Can He₄H⁸⁺ as a square pyramid hold together at any size?

Nuclei 1–4 (charge 2) are at height z = 0, 0.7a from the z axis, at azimuths 0°, 90°, 180° and 270°; nucleus 5 (charge 1) is at (0,0,0.6a). They are held fixed. An electron in ℝ³, at distances r₁, …, r₅ from them, has H = −½Δ − 2/r₁ − 2/r₂ − 2/r₃ − 2/r₄ − 1/r₅ in atomic units. Does its ground energy E(a), plus the nuclear repulsion, ever fall below He⁺'s −2? If the charges are multiplied by t, below which t* does some size fall under the scaled atom's −2t²?

Bounds are rounded outwards (lower ones down, upper ones up), with coefficients of −1/a² rounded up and sizes after "up to" rounded down. The gap comes from the printed bounds.

The point group C₄v makes the sites within {1–4} equivalent. The repulsion is u/a with u = 8/0.922 + 16/0.990 + 8/1.4, which with exact distances is between 30.5 and 30.6. So He₄H⁸⁺ can be bound only where B = a(−2 − E) exceeds u.

Large a. For any vector field F, ‖∇ψ + Fψ‖² ≥ 0 shows that E is above the least value of W = potential + ½div F − ½F². Take F radial, of size Z(1 − r²/(0.46a)²), within 0.46a of each nucleus Z, and zero elsewhere. There the other charges Z′, at distances xa, attract by at most Φ/a + Gr/a², with Φ = Σ Z′/x and G = Σ Z′/(x(x − 0.46)). So W ≥ −Z²/2 − Φ/a − Gr/a² + (Z²r²/2 − 2Zr)/(0.46a)². Minimizing over r leaves −Z²/2 − Φ/a − (2 + 0.2116G/Z)²/(0.4232a²). Outside, W is harmonic, and it jumps up on leaving a sphere, so it is no lower. With exact distances and Φ and G rounded up, E is above the least of these:
site 1: Φ = 1/0.922 + 4/0.990 + 2/1.4 ≈ 6.56 and G = 1/(0.922×0.462) + 4/(0.990×0.530) + 2/(1.4×0.94) ≈ 11.5, giving −2 − 6.56/a − 24.5/a²;
site 5: Φ = 8/0.922 ≈ 8.68 and G = 8/(0.922×0.462) ≈ 18.79, giving −0.5 − 8.68/a − 84.4/a².

Small a. E rises with a (Lieb–Simon) from the united atom's −40.5, so B ≤ u up to a = 30.5/38.5 ≥ 0.79. Birman–Schwinger floors carry that on. They keep 2 shells of Sturmians a site, and overstate the attraction by giving all later shells the next one's strength, 1/3:
E(0.79) ≥ −12.5 covers a ≤ 30.5/10.5, so up to 2.9.
E(2.9) ≥ −9.39 covers a ≤ 30.5/7.39, so up to 4.1.
From 4.1 on, the large-a formula gives B ≤ 23.2 ≤ 30.5. So no size of this He₄H⁸⁺ is bound. With 1 shell the steps only get to 2.3. It takes 2 steps with 2 shells (30 ms) and 2 steps with 3 shells (30 ms).

Charges times t, at size a/t, have t² times the energy and t³ times the repulsion, so t* = sup B/u. (Below it the cluster beats one atom and bare nuclei, though it may still break up in other ways.) The floors below use 16 shells, or where starred Neumann bracketing with a sphere around each nucleus. Between rows E rises, and a²E lies above its chord, being a minimum of functions linear in a. That gives a ceiling on B throughout the stretch from the row before. The last column, from Gaussians, is uncertified.
a | E ≥ | B ≤ | B ≤, throughout | B ≈
0.25 | −23.83 | 5.46 | 5.96 | 5.45
0.5 | −16.18 | 7.09 | 7.09 | 7.08
0.75 | −12.33 | 7.75 | 7.75 | 7.74
1 | −10.01 | 8.01 | 8.01 | 8.00
1.25 | −8.450 | 8.07 | 8.08 | 8.06
1.5 | −7.340 | 8.01 | 8.07 | 8.00
2 | −5.868 | 7.74 | 8.01 | 7.72
2.5 | −4.959 | 7.40 | 7.74 | 7.37
3 | −4.372 | 7.12 | 7.40 | 7.05
4 | −3.723 | 6.90 | 7.17 | 6.70
5 | −3.401 | 7.01 | 7.08 | 6.60
6 | −3.213 | 7.28 | 7.29 | 6.57
7.5 | −3.054 | 7.91 | 7.91 | 6.56
10 | −2.892* | 8.92 | 8.98 | 6.56
12.5 | −2.678* | 8.48 | 9.01 (large-a formula at 10) | 6.56
Beyond 12.5, the large-a formula gives B ≤ 8.52. At a = 1.25 a Sturmian trial function has E ≤ −8.442, so B reaches 8.05. The ceiling 9.01 comes from 10 ≤ a ≤ 12.5, where B is really about 6.56. So 8.05/30.6 ≤ t* ≤ 9.01/30.5, or t* is in [0.263, 0.296], a gap of 13% of the lower end.